Weighted Anderson clusters for a spin-1 Heisenberg strip with three sites, two triangles and two pentagons per cell

Each cell n ∈ ℤ has spins aₙ, bₙ and cₙ of length 1 (ħ = 1), and

H = Σₙ [aₙ·bₙ + aₙ·cₙ + aₙ·bₙ₊₁ + bₙ·cₙ + 1.5 bₙ·bₙ₊₁ + cₙ·aₙ₊₂].

Bound the ground-state energy per cell, e, by sharing each coupling among its copies in a finite cluster, equally and then optimally.

Gaps come from the printed, rounded bounds.

If the translates of K add up to H, then e is at least K's lowest level. All bounds are verified and rounded outwards. On the consecutive sites c₁, a₂, b₂, c₂, a₃, b₃ (written c₁…b₃), equal shares give

K = (1/2) (a₂·b₂ + a₃·b₃) + a₂·c₂ + a₂·b₃ + b₂·c₂ + (3/2) b₂·b₃ + c₁·a₃.

The lowest sectors of K begin at −8.4154 for total spin 0 (15 multiplets), −7.626 for 1 (36), −6.354 for 2 (40) and −4.402 for 3 (29). So e ≥ −8.416.

The lowest multiplet has ⟨a₂·b₂⟩ = 0.98 and ⟨a₃·b₃⟩ = −0.54. To first order, moving part of a positive coupling to a copy with a higher mean raises the level. Optimizing and rounding gives

K = 1.6 a₂·b₂ − 0.6 a₃·b₃ + a₂·c₂ + a₂·b₃ + b₂·c₂ + 1.5 b₂·b₃ + c₁·a₃.

The lowest sectors of K begin at −7.3941 for total spin 0, −7.328 for 1, −6.428 for 2 and −4.951 for 3. So e ≥ −7.395. This cluster's −7.383 in the table below uses the shares before rounding.

Matrix-product states of bond dimension χ give e ≤ −4.972 (χ = 2), −5.427 (χ = 4), −5.617 (χ = 8), −5.685 (χ = 16), −5.711 (χ = 32) and −5.717 (χ = 48). For 6 of the 8 clusters tried, picked by their results, the table has the lower bound with equal shares, that level's total spin, and the bound with optimized shares. A gap is the distance to −5.717 as a fraction of |e| ≈ 5.717.

cluster | spins | states | equal shares | total spin | gap | optimized | gap | time
c₁…b₃ | 6 | 729 | −8.416 | 0 | 47% | −7.383 | 29% | 0.04 s
a₁…a₃ | 7 | 2187 | −6.973 | 1 | 22% | −6.507 | 14% | 0.08 s
b₁…b₃ | 7 | 2187 | −7.405 | 0 | 30% | −7.004 | 23% | 0.09 s
c₁…c₃ | 7 | 2187 | −7.272 | 1 | 27% | −6.745 | 18% | 0.08 s
a₁…b₃ | 8 | 6561 | −6.451 | 2 | 13% | −6.103 | 6.8% | 0.3 s
c₁…b₄ | 9 | 19683 | −6.323 | 2 | 11% | −6.081 | 6.4% | 1 s

So −6.081 ≤ e ≤ −5.717. The lower bound comes from the row c₁…b₄, by a separate certificate that is not printed.

On c₁…b₄, the rounded shares below, listed from left to right, prove e ≥ −6.083. This cluster's −6.081 in the table above uses the shares before rounding. At the optimum, some state of the lowest level gives all copies of a term one mean. The means are uncertified.

term | copies' means at equal shares | new shares | common mean at the optimum | trial state
aₙ·bₙ | 0.96, 0.62, −0.86 | 0.73, 0.1, 0.17 | 0.739 | 0.827
aₙ·cₙ | −1.35, −1.26 | 0.74, 0.26 | −1.286 | −1.269
aₙ·bₙ₊₁ | −1.03, −1.12 | 0.78, 0.22 | −1.146 | −1.111
bₙ·cₙ | −1.11, −1.04 | 0.59, 0.41 | −1.014 | −1.046
bₙ·bₙ₊₁ | −1.38, −1.07 | 0.81, 0.69 | −1.267 | −1.210
cₙ·aₙ₊₂ | −1.49, −1.04 | 0.27, 0.73 | −1.472 | −1.302

With coupling J on aₙ·bₙ, aₙ·cₙ, aₙ·bₙ₊₁, bₙ·cₙ and cₙ·aₙ₊₂, the cluster c₁…b₃ has these rounded best shares. The upper bounds use χ ≤ 16.

J | equal-share bound | shares of aₙ·bₙ | e ≥ | e ≤
0.25 | −4.136 | 19/48, −7/48 | −4.027 | −2.899
0.5 | −5.478 | 0.75, −0.25 | −5.110 | −3.792
1.5 | −11.479 | 2.25, −0.75 | −10.024 | −7.658
2 | −14.593 | 2.75, −0.75 | −12.710 | −9.676